Local energies of the spin-1 XXZ chain with rhombic anisotropy and a field along x

Each site n ∈ ℤ has a spin Sₙ of length 1 (ħ = 1), and

H = Σₙ [−(SˣₙSˣₙ₊₁ + SʸₙSʸₙ₊₁) − 2 SᶻₙSᶻₙ₊₁ − 0.25 [(Sˣₙ)² − (Sʸₙ)²] − 0.5 Sˣₙ].

Bound the ground-state energy per site, e, by Barta's inequality with Jastrow functions.

Bounds are rounded outwards (lower ones down, upper ones and ⟨H⟩ up), but a fraction's decimal after ≈ is rounded to the nearest. Gaps come from the printed bounds.

No off-diagonal element in the z basis is positive. The ground state is then nonnegative, so for any ψ > 0, e is an average of the local energy Hψ/ψ per site over configurations, and at least its minimum. For spins of length s and z component m, put ψ = φ Π √binomial(2s, s + m). A step from m to m ± 1 then contributes s ∓ m in place of a square root. In patterns, +, 0 and − are m = 1, 0 and −1.

For φ = 1 the local energy is −2.75 on the repeated pattern +, −1.5 on 0, −1.625 on +0, −0.75 on +−, −2 on ++0 and −2.1875 on +++0, and a search of all patterns finds nothing lower than −2.75.

For φ = Πₙ u^((Sᶻₙ)²), lowering Sᶻₙ and raising Sᶻₙ₊₁ multiplies φ by u^(−2Sᶻₙ + 2Sᶻₙ₊₁ + 2); lowering Sᶻₙ twice, by 1; lowering Sᶻₙ, by u^(−2Sᶻₙ + 1) (with the values before the move).

pattern | local energy | at u = 11/8
+ | −2.25 − 0.5u⁻¹ | −2.6136
0 | −0.5u − u² | −2.5781
+0 | −1.125 − 0.25(u⁻¹ + u) | −1.6506
+− | 1.75 − 2u⁻² − 0.5u⁻¹ | 0.3285
+++0 | −1.6875 − 0.375u⁻¹ − 0.125u | −2.1321

Each piece of the local energy depends on at most two consecutive spins, so a configuration is a path through overlapping words, and the lowest is a cycle. The table shows a few, including the lowest from a search of them all, the pattern +, so e ≥ −115/44 ≈ −2.6136.

For φ = Πₙ u^((Sᶻₙ)²) v^(SᶻₙSᶻₙ₊₁), lowering Sᶻₙ and raising Sᶻₙ₊₁ multiplies φ by u^(−2Sᶻₙ + 2Sᶻₙ₊₁ + 2) v^(−Sᶻₙ₋₁ + Sᶻₙ − Sᶻₙ₊₁ + Sᶻₙ₊₂ − 1); lowering Sᶻₙ twice, by v^(−2Sᶻₙ₋₁ − 2Sᶻₙ₊₁); lowering Sᶻₙ, by u^(−2Sᶻₙ + 1) v^(−Sᶻₙ₋₁ − Sᶻₙ₊₁).

pattern | local energy | at u = 16/11, v = 7/5
+ | −2 − 0.5u⁻¹v⁻² − 0.25v⁻⁴ | −2.2405
0 | −0.5u − u²v⁻¹ | −2.2385
+0 | −0.125 − 0.25u⁻¹ − v − 0.125(uv⁻² + uv²) | −2.1460
+− | 2 − 2u⁻²v³ − 0.5u⁻¹v² − 0.25v⁴ | −2.2281

With words of four spins, the search finds no cycle below the pattern +, so e ≥ −2.2405.

For φ = Πₙ u^((Sᶻₙ)²) v^(SᶻₙSᶻₙ₊₁) w^(SᶻₙSᶻₙ₊₂), lowering Sᶻₙ and raising Sᶻₙ₊₁ multiplies φ by u^(−2Sᶻₙ + 2Sᶻₙ₊₁ + 2) v^(−Sᶻₙ₋₁ + Sᶻₙ − Sᶻₙ₊₁ + Sᶻₙ₊₂ − 1) w^(−Sᶻₙ₋₂ + Sᶻₙ₋₁ − Sᶻₙ₊₂ + Sᶻₙ₊₃); lowering Sᶻₙ twice, by v^(−2Sᶻₙ₋₁ − 2Sᶻₙ₊₁) w^(−2Sᶻₙ₋₂ − 2Sᶻₙ₊₂); lowering Sᶻₙ, by u^(−2Sᶻₙ + 1) v^(−Sᶻₙ₋₁ − Sᶻₙ₊₁) w^(−Sᶻₙ₋₂ − Sᶻₙ₊₂).

pattern | local energy | at u = 25/17, v = 11/7, w = 9/8
+ | −2 − 0.5u⁻¹v⁻²w⁻² − 0.25v⁻⁴w⁻⁴ | −2.1344
0 | −0.5u − u²v⁻¹ | −2.1115
+0 | −0.25u⁻¹w⁻² − 0.125(w⁻⁴ + uv⁻² + uv²) − vw⁻² | −1.9824
+− | 2 − 2u⁻²v³w⁻⁴ − 0.5u⁻¹v²w⁻² − 0.25v⁴w⁻⁴ | −1.8555
++− | 0.5 − (4/3)u⁻²vw² − (1/3)u⁻¹ − (1/6)u⁻¹v²w² − (1/12)v⁴w⁴ | −2.1210
++−+−−+− | 0.875 − u⁻²v − 0.5u⁻²v³ − 0.25(u⁻¹ + u⁻¹v²) − 0.125v⁴ | −2.1008

With words of six spins, the search finds no cycle below the pattern +, so e ≥ −2.1344.

A matrix-product state of bond dimension 16 gives e ≤ −2.0809. Each row below optimizes one factor for every product of z components of its type and of even degree. The factors printed above were simplified, so a row of the same type can do better. A gap is the distance to −2.0809 as a fraction of |e| ≈ 2.0809.

products | factors | e ≥ | gap | some lowest patterns | ⟨H⟩ in ψ | time
one site | 1 | −2.611 | 25% | +, 0 | −1.539 | 0.01 s
pairs, distance ≤ 1 | 2 | −2.240 | 7.6% | +, 0, +− | −1.781 | 0.01 s
pairs, distance ≤ 2 | 3 | −2.132 | 2.5% | +, 0, ++− | −1.929 | 0.01 s
pairs, distance ≤ 3 | 4 | −2.115 | 1.6% | +, 0, +− | −1.970 | 0.05 s
pairs, distance ≤ 4 | 5 | −2.112 | 1.5% | +, 0, +− | not computed | 0.5 s
degree ≤ 4, distance ≤ 2 | 8 | −2.111 | 1.4% | +, 0, ++− | −1.954 | 0.03 s
degree ≤ 4, distance ≤ 3 | 17 | −2.0893 | 0.40% | +, +0, +− | −2.028 | 0.2 s

So local energies and that state give −2.0893 ≤ e ≤ −2.0809. The lower bound comes from the optimized factors of the row “degree ≤ 4, distance ≤ 3”, by a separate certificate that is not printed. For comparison, locally translation-invariant density matrices on four spins give e ≥ −2.0827 (0.1 s), a gap of 0.0018, which is 4.7 times narrower than the 0.0084 of local energies. Altogether, with those density matrices, −2.0827 ≤ e ≤ −2.0809.